How much do the electrons of In²¹⁺ repel?

In²¹⁺ (nickel-like indium) has 28 electrons and a fixed nucleus, with H = Σᵢ(−½∇ᵢ² − 49/rᵢ) + W (continuum, nonrelativistic, atomic units), where W sums 1/rᵢⱼ over 378 pairs. Bound ⟨W⟩ and ⟨Σ1/rᵢ⟩ in an exact ground state, of energy E.

Bounds are rounded outwards (lower ones down, upper ones up). The gap and percentages come from the printed numbers.

The Hartree–Fock determinant [Ar] 3d¹⁰ ¹S gives E ≤ −5552. So for any number t, a lower bound L on H + tW gives, in the ground state, t⟨W⟩ ≥ L − E ≥ L + 5552. Smearing the 28 electrons to Gaussians of width s lowers their repulsion, and their difference from a screening charge (charges q shaped like exp(−r²/a²)) has a positive Coulomb energy. Dropping that square gives Onsager's inequality W ≥ Σᵢu(rᵢ) − D, with u(r) = maxₛ[Σq erf(r/√(a² + s²))/r − 1/(√(2π)s)] and D = ΣΣqq′/√(π(a² + a′²)). That leaves independent electrons, whose lowest levels we add up. At t = 0, (q, a) = (2, 0.033), (7, 0.1), (18.8, 0.29) gives D ≤ 1509.51 (the unrounded sum of self-energies near 48.4, 195, 486 and cross terms near 150, 145, 484). At a few radii, with one term for each Gaussian and the smeared electron's self-energy last, adding the terms as rounded:

r | best s | u(r) | screened charge 49 − ru
0.02 | 0.022 | 52 + 76 + 73 − 18 = 183 | 45.3
0.05 | 0.031 | 35.3 + 70.1 + 72.0 − 12.9 = 164.5 | 40.8
0.1 | 0.047 | 19.7 + 56.0 + 69.5 − 8.5 = 136.7 | 35.3
0.2 | 0.078 | 10.0 + 34.1 + 61.5 − 5.1 = 100.5 | 28.9
0.5 | 0.18 | 4.00 + 13.99 + 36.16 − 2.22 = 51.93 | 23.0
1 | 0.44 | 2.00 + 6.99 + 18.66 − 0.91 = 26.74 | 22.3

Lower bounds on the filled levels of −½∇² − 49/r + u are 1s² −1024.17, 2s² −172.48, 2p⁶ −163.78, 3s² −51.13, 3p⁶ −47.42, 3d¹⁰ −40.41, so E ≥ −4166.86 − 1509.51 ≥ −5677. That gap, 125 or 2.3% of the upper bound's size, gets divided by t, so t can't be small, while a large t distorts the atom.

The ground state's kinetic energy is |E| (virial theorem), so rescaling it gives the sharper 2|E| − t⟨W⟩ ≤ 2√(|E||L|). As |E| − √(|E||L|) grows with |E| here, 5552 may stand for |E|. The table shows both versions.

t | L | ⟨W⟩, plain | ⟨W⟩, rescaled
−1 | −7203 | ≤ 1651 | ≤ 1544
−0.95 | −7119 | ≤ 1650 | ≤ 1548
−0.7 | −6707 | ≤ 1650 | ≤ 1573
−0.5 | −6394 | ≤ 1684 | ≤ 1625
−0.2 | −5953 | ≤ 2005 | ≤ 1971
0.15 | −5480 | ≥ 480 | ≥ 481
0.3 | −5293 | ≥ 863 | ≥ 873
0.5 | −5058 | ≥ 988 | ≥ 1011
0.7 | −4842 | ≥ 1014 | ≥ 1048
1 | −4565 | ≥ 987 | ≥ 1035
1.5 | −4226 | ≥ 884 | ≥ 944

At t = −1, the repulsion is gone, and L = −49²(2/2 + 8/8 + 18/18). Hence ⟨W⟩ ≤ 2(5552 − √(5552 × 7203))/(−1) ≤ 1544.

At t = 0.7, with u and D multiplied by 1.7, (q, a) = (2.4, 0.036), (7.8, 0.12), (17.2, 0.42) gives 1.7D ≤ 1993.72 (the unrounded sum of self-energies near 109, 344, 478 and cross terms near 287, 188, 589) and, per electron, the lower bounds 1s² −940.87, 2s² −115.34, 2p⁶ −102.92, 3s² −14.26, 3p⁶ −10.12, 3d¹⁰ −2.88, so H + tW ≥ −2847.98 − 1993.72 ≥ −4842. Hence ⟨W⟩ ≥ 2(5552 − √(5552 × 4842))/0.7 ≥ 1048.

So 1048 ≤ ⟨W⟩ ≤ 1544, around the determinant's 1433. The width is 35% of that value and 4.0 times the energy gap, and rescaling removed 22% of the plain interval. The virial theorem also gives 49⟨Σ1/rᵢ⟩ = ⟨W⟩ + 2|E|, so ⟨Σ1/rᵢ⟩ is between (1048 + 11104)/49 ≥ 248 and (1544 + 11354)/49 ≤ 264. The determinant has 2 × 48.5 + 2 × 11.1 + 6 × 11.1 + 2 × 4.1 + 6 × 4.0 + 10 × 3.8 ≈ 256, subshell by subshell. The ratio of repulsion to nuclear attraction, ⟨W⟩/(⟨W⟩ + 2|E|), lies between 0.084 and 0.123.